Two-sided Dirac bounds for a muon bound to a hollow W nucleus

In the continuum in three dimensions (ħ = c = 1, unit mass), the radial Dirac equations are G′ + κG/r = (1 + E − V)F and F′ − κF/r = (1 − E + V)G, with V = −0.54/2.9 for r < 2.9 and −0.54/r beyond. This models a fixed nucleus with Z = 74, with rounded parameters and no other forces, and mc² is taken as 105.7 MeV. Bound the lowest level above −1 for κ = −1 (1s1/2), κ = −2 (2p3/2) and κ = 1 (2p1/2). Errors are relative to the binding energy 1 − E.

Bounds are rounded outwards (lower ones down, upper ones up). Errors come from the printed numbers.

Eliminating F shows that Q = ∫[(G′ + κG/r)²/(1 + E − V) + (1 − E + V)G²] dr vanishes on an eigenfunction. Its denominator is positive for E > −1, as V ≤ 0. Completing the square with any guess y(r) for −F/G gives Q ≥ ∫(1 + y²)(L − E)G² dr, where L = V + (1 − y² + y′ − 2κy/r)/(1 + y²). So E ≥ inf L. Since Q falls as E rises, any G with Q < 0 at a trial energy under 1 puts a level below it (Talman's minimax). Averages are taken in G². From a simple start, and with coefficients from convex optimization, each step adds the term that does best and can be rounded and proved in interval arithmetic, with near ties going to the shorter formula. A few of the others, picked by rank, are compared with it, using unrounded and uncertified optima. The tables give L at a few radii, the lower bound's error, and the time to round and prove it. Errors are measured from the middle of a validated node count's interval.

Take κ = −1 (1s1/2). As V ≥ −0.54/r, E ≥ √(1 − 0.54²) ≥ 0.8416 (87%).
1. With y = 0.2, L = V + (0.96 + 0.4/r)/1.04 ≥ 0.8694, tightest at r ≈ 2.9.
2. Adding r e^(−r) removes 84% of the error. That gain would be 75% as large with r/(100 + r²) and 24% with r/(0.5 + r). With y = 0.191 − 0.38r e^(−r), y′ + 2y/r = 0.382/r + 0.38(r − 3)e^(−r) and L ≥ 0.9078, tightest at r ≈ 0.87, 2.9 and 6.2.
A node count gives 0.915132 < E < 0.915133.
step | L(0.9) | L(2.4) | L(4.3) | L(7.1) | L(10) | error | time
1 | 1.1642 | 0.8971 | 0.8869 | 0.9012 | 0.9075 | 54% | 10 ms
2 | 0.9081 | 0.9275 | 0.9119 | 0.9083 | 0.9127 | 8.6% | 90 ms
G = r e^(−0.29r) has ⟨V⟩ ≈ −0.122444 and ⟨0.29²/(1.9188 − V)⟩ ≈ 0.041224, whose sum is below −0.0812, so E ≤ 0.9188 (4.3%). G = r e^(−0.455√(r² + 25)) has ⟨V⟩ ≈ −0.1284480 and ⟨(0.455r/√(25 + r²))²/(1.91526 − V)⟩ ≈ 0.0437031, whose sum is below −0.08474, so E ≤ 0.91526 (0.15%). The Schrödinger equation gives about 0.915623, rest mass included, which these bounds exclude even without the node count.

Take κ = −2 (2p3/2). As V ≥ −0.54/r, E ≥ √(1 − (0.54/2)²) ≥ 0.9628 (3.5%).
1. With y = 0.1376, L = V + (0.98106624 + 0.5504/r)/1.01893376 ≥ 0.9628, tightest at r = ∞.
A node count gives 0.9640726 < E < 0.9640727.
step | L(3) | L(5.3) | L(8.8) | L(14) | L(20) | error | time
1 | 0.9629 | 0.9629 | 0.9629 | 0.9628 | 0.9628 | 3.5% | 10 ms
G = r² e^(−0.26r) has ⟨V⟩ ≈ −0.0690507 and ⟨0.26²/(1.96421 − V)⟩ ≈ 0.0332564, whose sum is below −0.03579, so E ≤ 0.96421 (0.38%). G = r² e^(−0.272√(r² + 4)) has ⟨V⟩ ≈ −0.06969347 and ⟨(0.272r/√(4 + r²))²/(1.964094 − V)⟩ ≈ 0.03378682, whose sum is below −0.035906, so E ≤ 0.964094 (0.059%).

Take κ = 1 (2p1/2).
1. With y = −1.39/r + 0.134, y′ − 2y/r = 4.17/r² − 0.268/r and L ≥ 0.9608, tightest at r ≈ 9.6.
2. Adding r e^(−2r) removes 25% of the error. That gain would be 60% as large with e^(−r). With y = −1.396/r + 0.13 − 0.6r e^(−2r), y′ − 2y/r = 4.188/r² − 0.26/r + 0.6(1 + 2r)e^(−2r) and L ≥ 0.9613, tightest at r ≈ 2.9 and 6.9.
3. Adding r/(1 + r²) removes 42% of the error. That gain would be 86% as large with 1/(0.5 + r). With y = −1/r + 0.1366 − 1.6r e^(−2r) − 0.454r/(1 + r²), y′ − 2y/r = 3/r² − 0.2732/r + 1.6(1 + 2r)e^(−2r) + 0.454(1 + 3r²)/(1 + r²)² and L ≥ 0.96192, tightest at r ≈ 2.9, 5.2 and 12.
A node count gives 0.9627817 < E < 0.9627818.
step | L(2) | L(5) | L(8.4) | L(13) | L(20) | error | time
1 | 1.0260 | 0.9623 | 0.9609 | 0.9611 | 0.9618 | 5.3% | 0.1 s
2 | 1.0184 | 0.9617 | 0.9615 | 0.9622 | 0.9633 | 4.0% | 0.2 s
3 | 1.00972 | 0.96196 | 0.96198 | 0.96193 | 0.96209 | 2.3% | 0.2 s
G = r² e^(−0.27r) has ⟨V⟩ ≈ −0.0715606 and ⟨(3/r − 0.27)²/(1.96296 − V)⟩ ≈ 0.0345197, whose sum is below −0.03704, so E ≤ 0.96296 (0.48%). G = r² e^(−0.282√(r² + 4)) has ⟨V⟩ ≈ −0.07197662 and ⟨(3/r − 0.282r/√(4 + r²))²/(1.962821 − V)⟩ ≈ 0.03479691, whose sum is below −0.037179, so E ≤ 0.962821 (0.11%).

Without the node counts, the best bounds above put E(−2) − E(−1) between 5.02 and 5.96 MeV, and E(1) − E(−2) between −0.23 and 0.01 MeV, which leaves the sign of this spin–orbit splitting open.